Testing whether energies add for a quadratic-plus-cubic potential on the line

(a) A particle on the line has H = −d²/dx² + V with V = |x|³ − 4x² (ħ²/2m = 1). E₀ is its lowest energy among odd states. Writing ψ = xf(|x|) makes f a radial function in 3 dimensions, with ∇²f = f″ + 2f′/x and weight x². Below, x stands for |x|. Let e₁ and e₂ be the corresponding energies with V replaced by V₁ = x³/2 − 4x² and by V₂ = x³/2. Prove or refute the claim E₀ ≥ e₁ + e₂.
(b) As in (a), with V = |x|³ − 9x² and V₁ = x³/2 − 9x².

Bounds are rounded outwards (lower ones down, upper ones up). Percentages and bounds on e₁ + e₂ come from the rounded numbers as printed.

(a) Adding the two Hamiltonians counts the kinetic energy twice, so the claim is not automatic. For real W(x), integrating ‖f′ + Wf‖² by parts gives H = A†A + U, with A = d/dx + W and U = V + div W − W², where div W = W′ + 2W/x (it is enough to treat f that vanish near x = 0). As A†A ≥ 0, H ≥ inf U, and a number lies under U if the difference can be written with no negative term.

For V₁. Take f = φ = x⁵⁴ e^(−21x/2), so that f′/φ = 54/x − 21/2. Averaging over the normalized φ², ⟨xⁿ⁺¹⟩/⟨xⁿ⟩ = (n + 111)/21, so ⟨1/x²⟩ = 441/11990, ⟨1/x⟩ = 21/110, ⟨x²⟩ = 592/21 and ⟨x³⟩ = 66896/441. Then
  kinetic = ⟨441/4 − 1134/x + 2916/x²⟩ = 441/4 − 11907/55 + 642978/5995 = 441/436
  potential = ⟨x³/2 − 4x²⟩ = 33448/441 − 2368/21 = −16280/441
and e₁ ≤ 441/436 − 16280/441 < −35.90.

For V₂. The state f = e^(−a²x²/2) has ⟨xⁿ⁺²⟩/⟨xⁿ⟩ = (n + 3)/(2a²) and ⟨x⟩ = 2/(√π·a), and kinetic energy 3a²/2. So ⟨H⟩ = 3a²/2 + 2/(√π·a³), which has a minimum near a = 1.02, and a = 1 gives e₂ ≤ 3/2 + 2/√π < 2.63.

For V. With W = ax, U = x³ − (a² + 4)x² + 3a, and inf U is largest near a = 0.206. For W = x/2,
  div W = 3/2 and W² = x²/4
  U = x³ − 17x²/4 + 3/2
  U + 79/8 = x³ − 17x²/4 + 91/8 = (x − 17/6)²(x + 17/12) + 1/432 ≥ 0
so E₀ ≥ −79/8 > −9.88.

So e₁ + e₂ ≤ −33.27 < −9.88 ≤ E₀, and the claim is true here. Numerically (uncertified) e₁ ≈ −35.937, e₂ ≈ 2.615 and E₀ ≈ −7.528, so the sum is off by 1323% of the height above the bottom of the well (1.95).

(b) For V₁. Take f = φ = x^(119/2) e^(−5x), so that f′/φ = 119/(2x) − 5. Averaging over the normalized φ², ⟨xⁿ⁺¹⟩/⟨xⁿ⟩ = (n + 122)/10, so ⟨1/x²⟩ = 5/726, ⟨1/x⟩ = 10/121, ⟨x²⟩ = 7503/50 and ⟨x³⟩ = 232593/125. Then
  kinetic = ⟨25 − 595/x + 14161/(4x²)⟩ = 25 − 5950/121 + 70805/2904 = 5/24
  potential = ⟨x³/2 − 9x²⟩ = 232593/250 − 67527/50 = −52521/125
and e₁ ≤ 5/24 − 52521/125 < −419.95.

For V₂. The state f = e^(−a²x²/2) has ⟨xⁿ⁺²⟩/⟨xⁿ⟩ = (n + 3)/(2a²) and ⟨x⟩ = 2/(√π·a), and kinetic energy 3a²/2. So ⟨H⟩ = 3a²/2 + 2/(√π·a³), which has a minimum near a = 1.02, and a = 1 gives e₂ ≤ 3/2 + 2/√π < 2.63.

For V. With W = ax, U = x³ − (a² + 9)x² + 3a, and inf U is largest near a = 0.0416. For W = x/5,
  div W = 3/5 and W² = x²/25
  U = x³ − 226x²/25 + 3/5
  U + 109 = x³ − 226x²/25 + 548/5 = (x − 6)²(x + 13/5) + (9/25)(x − 20/3)² ≥ 0
so E₀ ≥ −109.

So e₁ + e₂ ≤ −417.32 < −109.00 ≤ E₀, and the claim is true here. Numerically (uncertified) e₁ ≈ −429.002, e₂ ≈ 2.615 and E₀ ≈ −105.009, so the sum is off by 10748% of the height above the bottom of the well (2.99).